Sturmian bounds for H₅⁴⁺ as a piece of the face-centred cubic lattice

Nuclei 1–5, each of charge 1, are fixed at (0,0,0), (0,0,2), (1,0,1), (1,2,1) and (2,1,1), in units of 3/√2. An electron in ℝ³, at distances r₁, …, r₅ from them, has H = −½Δ − 1/r₁ − … − 1/r₅ in atomic units. We enclose its ground energy E.

Bounds are rounded outwards (lower ones down, upper ones up), and the ratios Mv/v up for E's lower bound and down for its upper one. Gaps and percentages of −E come from the printed bounds.

The point group Cs makes the sites within {1,2} equivalent. The table gives the distances Rᵢⱼ, the potential of the other charges Zⱼ, and ⟨H⟩ (rounded up) in each nucleus's own 1s orbital. Distances, overlaps and matrices are shown rounded, but used unrounded.
site | to 1 | to 2 | to 3 | to 4 | to 5 | Σ Zⱼ/Rᵢⱼ | 1s energy
1 | 0 | 4.24 | 3 | 5.20 | 5.20 | 0.954 | −1.45
3 | 3 | 3 | 0 | 4.24 | 3 | 1.24 | −1.72
4 | 5.20 | 5.20 | 4.24 | 0 | 3 | 0.954 | −1.45
5 | 5.20 | 5.20 | 3 | 3 | 0 | 1.05 | −1.54
Site 3 gives E ≤ −1.72, and merging all 5 units of charge gives E ≥ −12.5.

In the inner product of −½Δ + k²/2, k/rᵢ = Σₙ Pᵢₙ/n, where Pᵢₙ projects on the n² Sturmians of shell n about site i (hydrogen orbitals, all with exponent k). So H ≥ −k²/2 exactly when K = Σ ZᵢPᵢₙ/n is at most k (Birman–Schwinger). Past shell N, replacing 1/n by 1/(N+1) raises K and gives a lower bound on E, while replacing it by 0 gives an upper bound. As Σₙ Pᵢₙ = 1, either leaves a finite matrix.

For N = 1, K ≤ 2.5 + ½Σ ZᵢPᵢ₁, and that sum's nonzero eigenvalues are those of Mᵢⱼ = S(Rᵢⱼ)Zⱼ, with the overlap S(R) = (1+kR)e^(−kR). For a positive v, the top one lies between the least and greatest (Mv)ᵢ/vᵢ (Collatz–Wielandt). At k = 3.05, S(3) = 0.0011 and the rest are under 0.0005. With v = 1 the greatest ratio is 1.004. So K ≤ 2.5 + 1.004/2 ≤ 3.05, and E ≥ −4.65125.
For the upper bound, K ≥ Σ ZᵢPᵢ₁. At k = 1.23, S(3) = 0.117, S(4.24) = 0.034 and S(5.20) = 0.012. Here are M, with its columns summed over equivalent sites, and a v:
M | 1,2 | 3 | 4 | 5 | v | Mv/v
1 | 1.034 | 0.117 | 0.012 | 0.012 | 3 | 1.257
3 | 0.234 | 1 | 0.034 | 0.117 | 5 | 1.254
4 | 0.025 | 0.034 | 1 | 0.117 | 3 | 1.237
5 | 0.025 | 0.117 | 0.117 | 1 | 4 | 1.252
So K reaches 1.237 ≥ 1.23, and E ≤ −0.75645.

More shells, with k tuned, give these bounds in interval arithmetic. Only functions invariant under Cs are needed, as the ground state is positive.
N | functions | tail 5/(N+1) | lower | upper | gap/(−E) | time
1 | 4 | 5/2 | −4.51 | −0.77 | 209% | 50 ms
2 | 17 | 5/3 | −2.75 | −1.03 | 96% | 50 ms
3 | 44 | 5/4 | −2.11 | −1.33 | 44% | 30 ms
4 | 90 | 1 | −1.90 | −1.58 | 18% | 40 ms
6 | 259 | 5/7 | −1.817 | −1.755 | 3.5% | 0.1 s
8 | 564 | 5/9 | −1.802 | −1.775 | 1.5% | 0.4 s
12 | 1742 | 5/13 | −1.7947 | −1.7864 | 0.46% | 4.2 s
From N = 8 to 12 the gap falls like N^−2.9. The upper bound passes site 3's −1.72 by N = 6. An uncertified Ritz calculation in 251 Gaussians gives −1.7914.

A cut only misprices the weight beyond it. Here, uncertified, are the N = 12 trial state's weights ⟨Pᵢₙ⟩ in percent, the Gaussians' ⟨1/rᵢ⟩ = −∂E/∂Zᵢ, and the same derivative of the N = 2 lower bound.
site | n=1 | 2 | 3 | 4 | 5 | 6 | 7 | n>7 | ⟨1/rᵢ⟩ | at N=2
1 | 4.2 | 9.0 | 22.0 | 32.1 | 19.9 | 4.8 | 2.6 | 5.4 | 0.351 | 0.948
3 | 51.0 | 28.3 | 11.5 | 5.4 | 2.0 | 0.5 | 0.4 | 0.9 | 0.848 | 1.43
4 | 2.0 | 4.6 | 12.7 | 24.5 | 27.2 | 15.8 | 4.4 | 8.8 | 0.286 | 0.882
5 | 9.1 | 13.2 | 22.5 | 27.5 | 17.2 | 4.8 | 1.4 | 4.3 | 0.415 | 1.13
So ⟨−½Δ⟩ ≈ −1.791 + 2×0.351 + 0.848 + 0.286 + 0.415 ≈ 0.46. Cutting only some sites from 8 shells to 2 drops the lower bound from −1.802 to −2.159 for {1,2} (20% of −E), −1.978 for {4} (9.9%), −1.919 for {5} (6.5%) and −1.831 for {3} (1.6%).

Multiplying every length by t, at N = 8, with the nuclear repulsion U ≥ 2.574/t:
t | E | gap/(−E) | E + U at least
0.25 | [−4.8263, −4.8201] | 0.13% | 5.46
0.5 | [−3.007, −2.996] | 0.37% | 2.14
0.75 | [−2.229, −2.212] | 0.77% | 1.20
1 | [−1.802, −1.775] | 1.5% | 0.772
1.25 | [−1.540, −1.497] | 2.9% | 0.519
1.5 | [−1.370, −1.306] | 4.9% | 0.346
2 | [−1.19, −1.05] | 13% | 0.0970